Be₂⁷⁺ at a bond length of 3, lowest πg state: a lower bound from the local energy, built term by term

An electron moves around two fixed nuclei on the z axis: A, of charge 4, at z = −1.5, and B, of charge 4, at z = 1.5. Its distances are a from A and b from B. E is the lowest level with angular momentum 1 about the z axis that is odd in z. In atomic units, without the constant Coulomb energy between A and B,
  H = −∇²/2 + V, with V = −4/a − 4/b.
A large variational calculation gives E ≈ −3.21240 (computed), and the continuum for this symmetry starts at 0. The task is to prove a lower bound without a basis set.

The configurations are |a − b| ≤ 3 ≤ a + b. Let c = (a² + b² − 9)/(2ab), the cosine of the angle between the directions to A and B. Also z = (a² − b²)/6. The lowest state is unique and has no nodes beyond those that its symmetry forces, so it is χ times a function of a and b that is symmetric in a and b, where χ = (x + iy)z. As ∇²χ = 0, ∇²(χf) = χΔf, where Δf = ∇²f + 2∇χ·∇f/χ. Then
  |∇a|² = 1, |∇b|² = 1, ∇a·∇b = c, Δa = 3/(az) + 6/a, Δb = 6/b − 3/(bz).

The local energy of φ = χ exp(−S) is
  W = Hφ/φ = V + ΔS/2 − |∇S|²/2.
For any state ψ of this form, integration by parts gives ⟨ψ|H − W|ψ⟩ = ∫|∇ψ − ψ∇φ/φ|²/2 ≥ 0, so E ≥ inf W (Barta's inequality). Here S must be finite inside the region. It may have cusps, but no kink across a surface, which would add a delta function to W. W is concave in the coefficients of S, so optimizing them is a convex problem with one constraint for each configuration, and only a few constraints are active. Adding a multiple of f to S changes W at the rate Δf/2 − ∇S·∇f. It can raise the best bound by at most its coefficient times the sum of these rates, weighted by the active constraints' Lagrange multipliers. Limits are for ε → 0⁺. Where W diverges, the constraint is that its leading coefficient is not negative, and the rates are those of that coefficient. The rates use the printed coefficients. Multipliers and optimized values are only computed. The multipliers add up to 1, apart from those where W diverges, and negligible ones are left out. “Proved” means that W ≥ the bound, with its denominators cleared, was verified rigorously for all configurations by Bernstein subdivision. Proved bounds are rounded down, and the gaps and their percentages come from the bounds and E as printed.

Start with S = α(a + b), for which
  W = 3α/(2az) − 3α/(2bz) + (3α − 4)/a + (3α − 4)/b − α² − α²c.
With α = 2, E ≥ −8 is proved, which leaves a gap of 4.8 to the computed E.
At the optimum, the active constraints are:
  (1) a = 1/ε + 3, b = 1/ε (far away, on the axis, on the side of B): W → −2α², multiplier 1
  (2) a = 3 + ε, b = ε (at B): εW → 2α − 4, multiplier 4

Each new term comes from a scan of simple ones, with constants sized from the variational wave function. Every candidate in turn is added, with all the coefficients roughly optimized, and one is picked by how much of the gap it closes, with a penalty for a long Δf. The other candidates shown are sampled afterwards, favouring those that gain, but leaving out any that beat it or nearly tie. Pairs of the candidates shown are tried too, though some may be skipped. A pair is kept only if it looks clearly better than those tried that include the term picked and have no tiny coefficient. The search also tries dropping a term that it added earlier, or changing any constant in it. These tries are reported only when they are adopted.

Round 1. About 25 candidates are tried for a term βf, including these:
  f = b/(1 + a) + a/(1 + b), Δf = −3/(bz(1 + a)) + 6/(b(1 + a)) − 3b/(az(1 + a)²) − 6b/(a(1 + a)²) − 2c/(1 + a)² + 2b/(1 + a)³ + 3/(az(1 + b)) + 6/(a(1 + b)) + 3a/(bz(1 + b)²) − 6a/(b(1 + b)²) − 2c/(1 + b)² + 2a/(1 + b)³.
  f = (a − b)⁶, Δf = 6(63 − 11a² + 22ab − 11b²)(a − b)⁴/(ab).
  f = ln(10 + (a − b)²), Δf = 2(270 − 61a² + 122ab − 61b² − 5a⁴ + 20a³b − 30a²b² + 20ab³ − 5b⁴)/(ab(10 + a² − 2ab + b²)²).
  f = 1/(a² + b²), Δf = −12(6 + a² + b²)/(a² + b²)³.
  f = (a − b)², Δf = 6a/(bz) − 6b/(az) + 28 − 12a/b − 12b/a − 4c.
  f = ln(a² + b²), Δf = 4(9 + 5a² + 5b²)/(a² + b²)².
  f = a²/(2 + a²) + b²/(2 + b²), Δf = 6/(z(2 + a²)) + 14/(2 + a²) − 6a²/(z(2 + a²)²) − 22a²/(2 + a²)² + 8a⁴/(2 + a²)³ − 6/(z(2 + b²)) + 14/(2 + b²) + 6b²/(z(2 + b²)²) − 22b²/(2 + b²)² + 8b⁴/(2 + b²)³.
With all the coefficients optimized again:
  f | rates at (1), (2) | weighted sum | best β | bound
  b/(1 + a) + a/(1 + b) | 0, −5.5 | −22 | −0.64 | −3.8
  (a − b)⁶ | 0, −2900 | −12000 | −0.00076 | −4.3
  ln(10 + (a − b)²) | 0, −0.63 | −2.5 | −1.9 | −3.9
  1/(a² + b²) | 0, 0 | 0 | no gain (meaning under about 1% of what is left to gain)
  (a − b)² | 0, −12 | −48 | −0.12 | −3.6
  ln(a² + b²) | 0, 0 | 0 | no gain
  a²/(2 + a²) + b²/(2 + b²) | 0, 0 | 0 | no gain
Keep (a − b)², so that S = α(a + b) + β(a − b)².
With β = −0.12 and α = 1.34, E ≥ −3.6 is proved, which leaves a gap of 0.39.
At the optimum, the active constraints are:
  (1) a = 1/ε + 3, b = 1/ε (far away, on the axis, on the side of B): W → −2α², multiplier 0.54
  (2) a = 2.645, b = 0.355 (between A and B, on the side of B): multiplier 0.46
Constraint (2) lies on a = 1.5 + 0.5ℓ, b = 1.5 − 0.5ℓ for some ℓ, where
  W = 4β − 8β²ℓ² + 6α/(ℓ(3 + ℓ)) + 2(3α + 6β − 4)/(3 + ℓ) + 12βℓ/(3 + ℓ) − 6α/(ℓ(3 − ℓ)) + 2(3α + 6β − 4)/(3 − ℓ) − 12βℓ/(3 − ℓ).

Round 2. About 25 candidates are tried for a term γf, including these:
  f = ln(a² + b²).
  f = ln(2 + a + b), Δf = 3/(az(2 + a + b)) − 3/(bz(2 + a + b)) + 6/(a(2 + a + b)) + 6/(b(2 + a + b)) − 2(1 + c)/(2 + a + b)².
  f = a²/(5 + a) + b²/(5 + b), Δf = 6/(z(5 + a)) + 14/(5 + a) − 3a/(z(5 + a)²) − 10a/(5 + a)² + 2a²/(5 + a)³ − 6/(z(5 + b)) + 14/(5 + b) + 3b/(z(5 + b)²) − 10b/(5 + b)² + 2b²/(5 + b)³.
  f = b/(5 + a) + a/(5 + b), Δf = −3/(bz(5 + a)) + 6/(b(5 + a)) − 3b/(az(5 + a)²) − 6b/(a(5 + a)²) − 2c/(5 + a)² + 2b/(5 + a)³ + 3/(az(5 + b)) + 6/(a(5 + b)) + 3a/(bz(5 + b)²) − 6a/(b(5 + b)²) − 2c/(5 + b)² + 2a/(5 + b)³.
  f = ln(10 + (a − b)²).
With all the coefficients optimized again:
  f | rates at (1), (2) | weighted sum | best γ | bound
  ln(a² + b²) | 0, 2.5 | 1.2 | 0.43 | −3.38
  ln(2 + a + b) | 0, 1.3 | 0.60 | 1.4 | −3.26
  a²/(5 + a) + b²/(5 + b) | −5.4, 2.2 | −1.9 | −0.50 | −3.28
  b/(5 + a) + a/(5 + b) | 0, 0.70 | 0.32 | 3.1 | −3.27
  ln(10 + (a − b)²) | 0, −0.20 | −0.092 | −0.67 | −3.53
Keep ln(2 + a + b), so that S = α(a + b) + β(a − b)² + γ ln(2 + a + b).
With γ = 1.4, β = −0.11 and α = 1.111, E ≥ −3.263 is proved, which leaves a gap of 0.051.
At the optimum, the active constraints are:
  (1) a = 3.35, b = 1.09 (on the side of B): multiplier 0.89
  (2) a = 2.635, b = 0.365 (between A and B, on the side of B): multiplier 0.11

Round 3. About 20 candidates are tried for a term δf, including these:
  f = ln(20 + a²) + ln(20 + b²), Δf = 6/(z(20 + a²)) + 14/(20 + a²) − 4a²/(20 + a²)² − 6/(z(20 + b²)) + 14/(20 + b²) − 4b²/(20 + b²)².
  f = a²/(5 + a) + b²/(5 + b).
  f = ln(10 + (a − b)²).
  f = ln(2 + a²) + ln(2 + b²), Δf = 6/(z(2 + a²)) + 14/(2 + a²) − 4a²/(2 + a²)² − 6/(z(2 + b²)) + 14/(2 + b²) − 4b²/(2 + b²)².
The rates are left out, because not all their weighted sums are reliable.
With all the coefficients optimized again:
  f | best δ | bound
  ln(20 + a²) + ln(20 + b²) | 0.39 | −3.261
  a²/(5 + a) + b²/(5 + b) | 0.17 | −3.260
  ln(10 + (a − b)²) | −0.55 | −3.228
  ln(2 + a²) + ln(2 + b²) | no gain
Keep ln(10 + (a − b)²), so that S = α(a + b) + β(a − b)² + γ ln(2 + a + b) + δ ln(10 + (a − b)²).
With δ = −0.55, γ = 1.4, β = −0.0763 and α = 1.101, E ≥ −3.2282 is proved, which leaves a gap of 0.016.
At the optimum, the active constraints are:
  (1) a = 3.41, b = 1.03 (on the side of B): multiplier 0.66
  (2) a = 2.22, b = 2.22 (in the midplane): multiplier 0.24
  (3) a = 2.69, b = 0.31 (between A and B, on the side of B): multiplier 0.1

Round 4. Try other constants in the term ln(2 + a + b), written as ln(k + a + b):
  k = 0.3: −3.2233
  k = 1: −3.2255
  k = 5: −3.2316
  k = 10: −3.2345
Keep k = 0.3, so that S = α(a + b) + β(a − b)² + γ ln(0.3 + a + b) + δ ln(10 + (a − b)²).
With δ = −0.55, γ = 0.67, β = −0.076 and α = 1.1783, E ≥ −3.2238 is proved, which leaves a gap of 0.011.
At the optimum, the active constraints are:
  (1) a = 3.39, b = 1.01 (on the side of B): multiplier 0.68
  (2) a = 2.2, b = 2.2 (in the midplane): multiplier 0.23
  (3) a = 2.69, b = 0.31 (between A and B, on the side of B): multiplier 0.09

Round 5. About 18 candidates are tried for a term ηf, including these:
  f = ln(20 + a²) + ln(20 + b²).
  f = b/(5 + a) + a/(5 + b).
  f = a²/(2 + a²) + b²/(2 + b²).
  f = (a − b)⁶.
With all the coefficients optimized again:
  f | rates at (1), (2), (3) | weighted sum | best η | bound
  ln(20 + a²) + ln(20 + b²) | −0.091, 0.0023, 0.73 | 0.0043 | no gain
  b/(5 + a) + a/(5 + b) | −0.099, 0.0055, 0.71 | −0.0022 | no gain
  a²/(2 + a²) + b²/(2 + b²) | −0.21, −0.40, 1.9 | −0.064 | −0.017 | −3.2228
  (a − b)⁶ | 260, 0, 1000 | 270 | 0.000016 | −3.2194
Keep (a − b)⁶, so that S = α(a + b) + β(a − b)² + γ ln(0.3 + a + b) + δ ln(10 + (a − b)²) + η(a − b)⁶.
With η = 0.000016, δ = −0.492, γ = 0.67, β = −0.08131 and α = 1.1771, E ≥ −3.2196 is proved, which leaves a gap of 0.0072.

In all, S = 1.1771(a + b) − 0.08131(a − b)² + 0.67 ln(0.3 + a + b) − 0.492 ln(10 + (a − b)²) + 0.000016(a − b)⁶
gives E ≥ −3.2196. The gap is 0.15% of the first one, and 0.22% of the binding energy. Optimized, all the terms give −3.2194, and leaving out one that was added earlier would give:
  without (a − b)²: −3.282
  without ln(0.3 + a + b): −3.53
  without ln(10 + (a − b)²): −3.234